A moment hierarchy for spins 1/2 on a trivalent cage of 2 triangles, 6 pentagons and 3 hexagons

All 18 sites have spin s = 1/2. H = Σ J Sᵢ·Sⱼ over 27 bonds:
J = 1 on the path 1–2–…–18, 1–6, 1–14, 2–9, 3–5, 4–8, 7–12, 10–15, 11–18, 13–17, 16–18
It has 262,144 states and 12 site symmetries. Enclose its ground-state energy E₀.

Bounds are rounded outwards (lower ones down, upper ones up). Gaps and percentages come from the printed bounds.

Luttinger–Tisza. As a matrix, J + diag(μ) ⪰ 0 for μ = 2.81 on {1,7,9,10,12,14}, 2.51 on {2,6,8,11,13,15} and 1.52 on {3,4,5,16,17,18}. Then H + ½Σ μSᵢ² is a sum of squares, and E₀ ≥ −½Σ μ s(s+1) = −½(6×2.81×0.75 + 6×2.51×0.75 + 6×1.52×0.75) ≥ −15.3900. With s² instead, unentangled states have ⟨H⟩ ≥ −5.1300.

Or split H into solvable pieces and their symmetry images, and add up the minima. S(A) sums the spins on the sites A:
  0.5 S₁·S(2,6,14) ≥ −0.5×(1/2)×(3/2 + 1) = −0.625 [6 images]
  0.5 S₂·S(1,3,9) ≥ −0.5×(1/2)×(3/2 + 1) = −0.625 [6 images]
  0.5 S₃·S(2,4,5) ≥ −0.5×(1/2)×(3/2 + 1) = −0.625 [6 images]
Pairs in several pieces get their full J: 2×0.5 = 1 on 1–2, 1–14, 2–3, 3–4 (and pairs equivalent by symmetry). So E₀ ≥ −6×0.625 − 6×0.625 − 6×0.625 = −11.25. Luttinger–Tisza's optimum would make 0.5 S₁·S(2,6,14) ≈ −1.05, below its minimum.

Singlets on 1–14, 2–9, 3–5, 4–8, 6–7, 10–11, 12–13, 15–16, 17–18 give E₀ ≤ −9×0.75 = −6.75.

Matrix-product states of spin 0 keeping 10, 30, 100 and 126 multiplets (2 s) certify E₀ ≤ −8.6143, −8.6481, −8.6488 and −8.6488. From below, minimize ⟨H⟩ over moments that obey ⟨O†O⟩ ≥ 0 for O in a growing span of operators, and two commutator conditions that any ground state meets. Quadratics are Sᵢ·Sⱼ, Sᵢ×Sⱼ and the symmetric traceless tensors SᵢᵃSⱼᵇ. Gaps are relative to the best trial energy, −8.6488:
  the identity and the 18 spins, which is Luttinger–Tisza with the best μ (21 moments, <0.1 s): E₀ ≥ −15.3436, gap 77%
  + quadratics on the 27 bonds (117 moments, <0.1 s): E₀ ≥ −9.6999, gap 12%
  + quadratics on 75 pairs within distance 2 (526 moments, 0.5 s): E₀ ≥ −9.2825, gap 7.3%
  + quadratics on all 153 pairs (867 moments, 2 s): E₀ ≥ −9.0610, gap 4.8%
  + ⟨[H, Sᵢ·Sⱼ×Sₖ]⟩ = 0 (867 moments, 2 s): E₀ ≥ −9.0273, gap 4.4%
  + ⟨[O†, [H, O]]⟩ ≥ 0 (867 moments, 6 s): E₀ ≥ −8.9738, gap 3.8%
  + Sᵢ(Sⱼ·Sₖ) and Sᵢ·Sⱼ×Sₖ on connected sites (1899 moments, 13 s): E₀ ≥ −8.7760, gap 1.5%
So −0.48756 ≤ E₀/18 ≤ −0.48048. Entanglement gains at least −5.13 + 8.6488 = 3.5188, and the enclosure's width, 0.1272, is 3.6% of that.

The quadratics gain 6.2826 in reaching −9.0610. That bound falls to −9.2529 (3% of the gain lost) without Sᵢ·Sⱼ, falls to −9.3488 (5% of the gain lost) without Sᵢ×Sⱼ and falls to −9.0707 (under 1% of the gain lost) without the tensors.

Uncertified mean ⟨Sᵢ·Sⱼ⟩ in the last relaxation (trial state in brackets), for 72 of the 153 pairs:
  distance 1: −0.346 (−0.339) on 12 pairs like 1–2, −0.382 (−0.383) on 3 pairs like 1–14, −0.346 (−0.342) on 6 pairs like 2–3, −0.233 (−0.231) on 6 pairs like 3–4
  distance 2: 0.090 (0.087) on 12 pairs like 1–3, 0.141 (0.136) on 6 pairs like 1–7, 0.153 (0.154) on 12 pairs like 1–13
  distance 3: −0.050 (−0.044) on 6 pairs like 1–4
  distance 4: 0.072 (0.072) on 6 pairs like 1–11
  distance 5: −0.083 (−0.128) on 3 pairs like 3–16
The pieces' gap of 30% arises as the trial state's unrounded correlations give 0.5 S₁·S(2,6,14) ≈ −0.53 against −0.625, 0.5 S₂·S(1,3,9) ≈ −0.51 against −0.625 and 0.5 S₃·S(2,4,5) ≈ −0.40 against −0.625.

With ⟨H⟩ at most the trial energy, quadratics and commutators certify that in any ground state ⟨Sᵢ·Sⱼ⟩, averaged over the 6 pairs like 3–4, is in [−0.25, −0.113], out of [−0.75, 0.25]. Likewise S(S+1) ≤ 2.8, so the total spin is at most 1.